Dicke model of 2 + 4 qubits

Qubits with Pauli matrices X, Y, Z form groups of N = 2 and 4, and Σₛ sums over group s. They couple to an untruncated mode through q = a + a† and yₛ = ΣₛXᵢ/√Nₛ. In units of a's quantum,
H = a†a + 0.125Σ₁Zᵢ + 2Σ₂Zᵢ + 0.5qy₁ + 0.6qy₂.
Enclose the ground energy E over all spin sectors, and ⟨q²⟩.

Bounds are rounded outwards (lower ones down, upper ones up), and product states' energies are rounded up. Gaps come from the printed numbers.

With |A|² = A†A, a†a = |a − a†|²/4 + q²/4 − 1/2, so the commuting coordinates x = (q, y₁, y₂) have the potential xᵀKx/4, with K = [1, 1, 1.2; 1, 0, 0; 1.2, 0, 0]. The qubits' splittings are Δ = 0.25, 4. If each group were an oscillator (Holstein–Primakoff), the squared frequencies would be the eigenvalues of diag(1, 0.25, 4)(K + diag(0, 0.25, 4)), so z³ − 17.0625z² + 11.0525z + 3.36 = 0 and z ≈ −0.225, 0.912, 16.4. A negative root means that ⟨X⟩ = 0 is unstable at large N, so there is no estimate. A product state with ⟨X⟩ = 0.986, 0.303, and each mode in its best Gaussian state, gives E ≤ −8.7909. Ritz's method on 465 permutation-symmetric states about ⟨X⟩ = 0 gives E ≤ −8.8759, a gain of C ≈ 0.0850.

From below, subtract |A|²/4 for one operator A on each mode and each qubit, as if the ground state were a Gaussian in x.
For a: A = (a − a†) + 0.86q + 1.18y₁ + 0.26y₂. Its commutator leaves (0.86 − 1)/2 = −0.07.
For a qubit of group 1: A = −icY + 1.24(X − y₁/√2) + (0.16q + 0.31y₁ − 0.01y₂)/√2. Its own X has the weight 1.24 + (0.31 − 1.24)/2 = 0.775, so c = 0.25/0.775 ≈ 0.32258 makes the commutator supply 0.125Z. In the sum over the group, Σ(X − y/√N)² = N − y² and its cross terms cancel, so the group costs 2(c² + 1.24²)/4 ≤ 0.8209.
For a qubit of group 2: A = −icY + 2.06(X − y₂/√4) + (0.48q − 0.15y₁ + 2.04y₂)/√4. Its own X has the weight 2.06 + (2.04 − 2.06)/4 = 2.055, so c = 4/2.055 ≈ 1.94647, and the cost is 4(c² + 2.06²)/4 ≤ 8.0324.
Let W's rows be the linear forms in x that end each A. What is left of K is
K + diag(0, 1.24², 2.06²) − WᵀW = [0.0044, 0.0076, −0.0012; 0.0076, 0.0266, 0.0023; −0.0012, 0.0023, 0.0143].
That is positive semidefinite, with the nonzero pivots 0.0044, 0.013, 0.013, so E ≥ −0.07 − 0.8209 − 8.0324 = −8.9233.

With more digits, and with parts of W left out:
restriction | lower bound | gap/C | time
no x in the mode's A (adiabatic) | −9.291 | 4.9 | 10 ms
W diagonal | −10.366 | 18 | 10 ms
no q in the qubits' A | −9.200 | 3.8 | 10 ms
no y in the mode's A | −9.239 | 4.3 | 20 ms
no restriction | −8.9088 | 0.39 | 10 ms

Re-optimized squares give H + 0.05q² ≥ −8.6896 and H − 0.05q² ≥ −9.2782. Subtracting E ≤ −8.8759 and dividing shows 3.726 ≤ ⟨q²⟩ ≤ 8.046 in the ground state, where a's vacuum has 1.

With one thing changed, and C taken afresh in each row:
change | product state's ⟨X⟩ | its energy | oscillator estimate | E | gap/C
mode–qubit couplings × 0.25 | 0, 0 | −8.250000 | −8.268382 | [−8.267821, −8.267780] | 0.0023
× 0.5 | 0.415, 0.024 | −8.2511 | unstable | [−8.3338, −8.3322] | 0.020
× 0.75 | 0.935, 0.138 | −8.396 | unstable | [−8.506, −8.492] | 0.15
× 1.5 | 0.999, 0.73 | −11.112 | unstable | [−11.254, −11.175] | 1.3
× 2 | 1, 0.907 | −16.264 | unstable | [−16.399, −16.293] | 3.7
each N × 4 | 0.986, 0.303 | −35.163 | unstable | [−35.264, −35.237] | 0.36
each N × 20 | 0.986, 0.303 | −175.818 | unstable | [−175.916, −175.891] | 0.34